Three-photon Rabi model with a Kerr term: can a converged truncation be trusted?

A doublet (σz = ±1, σ₊ = σ₋† = |↑⟩⟨↓|) couples to an untruncated oscillator a. In units of a's quantum,
H = a†a + 0.5σz + 0.001875a†²a² + 0.05(a³ + a†³)(σ₊ + σ₋).
Among the states that H connects to |1,↓⟩ (one quantum), the lowest level seems to settle when a few are kept. Is that plateau the sector's ground energy?

Bounds are rounded outwards (lower ones down, upper ones up). Gaps and percentages come from the printed numbers.

a³σ₊ annihilates |1,↓⟩, and a†³σ₊ and a†³σ₋ alternately generate |1,↓⟩, |4,↑⟩, |7,↓⟩, |10,↑⟩, |13,↓⟩, …. In this chain d(n) = ⟨n|H|n⟩ and β(n) = ⟨n−1|H|n⟩², counting sites from 0.
|6j+1,↓⟩: d(2j) = (6j+1) − 0.5 + 0.001875(6j+1)(6j) = 0.0675j² + 6.01125j + 0.5, β(2j) = 0.0025(6j+1)(6j)(6j−1).
|6j+4,↑⟩: d(2j+1) = (6j+4) + 0.5 + 0.001875(6j+4)(6j+3) = 0.0675j² + 6.07875j + 4.5225, β(2j+1) = 0.0025(6j+4)(6j+3)(6j+2).
Thus d = 0.5, 4.5225, 6.57875, 10.66875, 12.7925, 16.95, 19.14125, 23.36625, … and β = 0, 0.06, 0.525, 1.8, 4.29, 8.4, 14.535, 23.1, ….

Cut after sites 1, 2, 3, 4, 6 and 8, the chain gives the upper bounds 0.48513881, 0.48481602, 0.48480617, 0.48480581, 0.48480579 and 0.48480579.

Further along, a flat wave of alternating sign has about this energy:
n | (d(n) + d(n+1))/2 | β(n+1) | β(n+2) | mean d minus both √β
2 | 8.62375 | 1.8 | 4.29 | 5.21
4 | 14.87125 | 8.4 | 14.535 | 8.16
10 | 34.42375 | 89.76 | 116.55 | 14.2
20 | 69.71125 | 624.96 | 718.575 | 17.9
40 | 150.41125 | 4651.86 | 5000.625 | 11.5
100 | 473.51125 | 69544.56 | 71630.775 | −57.8
200 | 1282.01125 | 548139.06 | 556361.025 | −204
400 | 3911.51125 | 4352478.06 | 4385121.525 | −269
1000 | 19900.01125 | 67702695.06 | 67905803.025 | 3431

For any weight q > 0, a link can lower the energy by at most qψ(n)² + (β/q)ψ(n−1)², by a completed square. So H ≥ diag R, with R(n) = d(n) − q(n) − β(n+1)/q(n+1) and q(0) = 0. The weights q(2j) = 0.00125(6j+1)(6j) and q(2j+1) = 0.00125(6j+4)(6j+3) give
R(2j) = 0.0675j² + 6.01125j + 0.5 − 0.00125(6j+1)(6j) − 2(6j+2) = 0.0225j² − 5.99625j − 3.5,
R(2j+1) = 0.0675j² + 6.07875j + 4.5225 − 0.00125(6j+4)(6j+3) − 2(6j+5) = 0.0225j² − 5.97375j − 5.4925.
So the lowest energy is E ≥ R(266) = −402.99875.

Now keep up to 415 sites exact. Positive Schur pivots on those sites prove each lower bound. With S = d(0) − E ≈ 289:
last site kept | lower (pivots) | upper (chain cut there) | gap/S | time
51 | −403 (tail) | 1 | 1.4 | 9 ms
100 | −403 (tail) | −36 | 1.3 | 10 ms
166 | −403 (tail) | −128 | 0.95 | 30 ms
243 | −403 (tail) | −224 | 0.62 | 30 ms
326 | −384 | −281 | 0.36 | 40 ms
414 | −288.4144 | −288.4114 | 1.0e-5 | 50 ms
(tail): set by the least R further out.

So the plateau is misleading: E lies at least 288.89 below 0.48480579. The last trial state peaks on site 331, |994,↑⟩, with ⟨a†a⟩ ≈ 995 and ⟨σz⟩ ≈ −2e-4, where the chain cut after site 8 has ⟨a†a⟩ ≈ 1.01 and ⟨σz⟩ ≈ −0.992 (uncertified). The first bound is short by 40% of S.